Bosons at fillings 2/3, 3/2 and 4 of the lowest Landau level, with V₀ = 1, V₂ = 0.2 and V₆ = 0.2

Spinless bosons on the infinite plane are confined to the lowest Landau level, with ν particles per flux quantum. A pair with relative angular momentum m costs Vₘ, with V₀ = 1, V₂ = 0.2 and V₆ = 0.2, and all others zero. We bound e, the least energy per particle, in this projected model.

Bounds are rounded outwards: lower ones down, and upper ones (the trial states' energies) up. Gaps and percentages come from the printed numbers.

The guiding centres Rⱼ have a structure factor s = ⟨|Σⱼ exp(ik·Rⱼ)|²⟩/N ≥ 0, averaged over angles and without the mean density's peak. Write x = k² and [f] = ∫s f exp(−x/2) dx. A particle has on average aₘ = 2ν − 2(−1)ᵐ + [Lₘ] ≥ 0 partners of relative angular momentum m, with Laguerre's Lₘ(x). The statistics make aₘ = 0 for odd m. With U = L₀ + 0.2L₂ + 0.2L₆ = 7/5 − (8/5)x + (8/5)x² − (2/3)x³ + (1/8)x⁴ − (1/100)x⁵ + (1/3600)x⁶, e = ½ΣVₘaₘ = 1.4ν − 1.4 + [U]/2. Since s ≥ 0, any W ≤ U has [W] ≤ [U]. A certificate is a W whose moment the constraints bound from below. Interval arithmetic proves each inequality for all x > 0.

ν = 2/3.
W = −0.44L₁ − 0.05L₃ + 0.01L₅ + 0.2L₆ = −0.28 − 0.66x + 2.95x²/2 − 4.05x³/6 + 3.05x⁴/24 − 1.21x⁵/120 + 0.2x⁶/720 ≤ U

x | 0.5 | 1 | 2 | 3.8 | 7 | 10 | 13.7
U | 0.9242 | 0.8486 | 0.9644 | 0.8197 | 4.669 | 6.511 | −20.56
W | −0.3180 | −0.0227 | 0.6284 | 0.8178 | 4.187 | 5.898 | −21.07

So [W] = 1.36 + 0.56ν + 0.2a₆, and e ≥ −7/15 + 13/15 = 0.4.

ν = 3/2. Use the same certificate.

So [W] = 1.36 + 0.56ν + 0.2a₆, and e ≥ 0.7 + 1.1 = 1.8.

ν = 4. Use the same certificate.

So [W] = 1.36 + 0.56ν + 0.2a₆, and e ≥ 4.2 + 1.8 = 6.

From above, a condensate with one vortex in each cell of area 2π has e = νΣU(G²) exp(−G²/2), over all reciprocal vectors. The triangular lattice's first shells, of six each, have G² = 4π/√3 times 1, 3 and 4, where U = 5.247, 2589 and 33770. The table sums all shells, unrounded, and its rectangular lattice is the best of 93 shapes tried. Laughlin's 1/p state has aₘ = 0 for m < p, so its energy is at most the largest that the constraints then allow.

State | ν = 2/3 | ν = 3/2 | ν = 4
triangular vortex lattice | 1.76 | 3.95 | 10.52
square vortex lattice | 1.38 | 3.11 | 8.28
rectangular vortex lattice, sides 1 : √3 | 1.17 | 2.64 | 7.02
domains of Laughlin's 1/2 and a vortex lattice | 1.26 (lattice at ν = 3/4) | 2.94 (lattice at ν = 7/4) | –

Optimized lower bounds follow, first from the pair constraints up to a given m, and last with one group of them left out.

Constraints | ν = 2/3 | ν = 3/2 | ν = 4 | Time
m ≤ 6 | 0.40 | 1.81 | 6.02 | 0.03 s
m ≤ 7 | 0.43 | 1.83 | 6.05 | 0.03 s
m ≤ 11 | 0.43 | 1.83 | 6.06 | 0.03 s
m ≤ 15 | 0.43 | 1.83 | 6.06 | 0.04 s
m ≤ 19 | 0.43 | 1.83 | 6.06 | 0.06 s
m ≤ 19 without the statistics' zeros | 0 | 0.64 | 3.84 | –
m ≤ 19 without aₘ ≥ 0 | −0.22 | 1.07 | 4.95 | –

With gaps relative to the best trial energy:
At ν = 2/3, 0.43 ≤ e ≤ 1.17 (63%).
At ν = 3/2, 1.83 ≤ e ≤ 2.64 (31%).
At ν = 4, 6.06 ≤ e ≤ 7.02 (14%).

The first amplitudes at the relaxations' optima are uncertified, and 0 means under 0.0005.

m | 0 | 2 | 4 | 6
ν = 2/3: aₘ with pair constraints | 0.45 | 2.10 | 6.56 | 0
in the best trial state | 1.79 | 2.36 | 4.68 | 0.41
ν = 3/2: aₘ with pair constraints | 2.66 | 5.11 | 12.69 | 0
in the best trial state | 4.02 | 5.31 | 10.53 | 0.93
ν = 4: aₘ with pair constraints | 9.33 | 13.97 | 30.78 | 0
in the best trial state | 10.71 | 14.16 | 28.08 | 2.47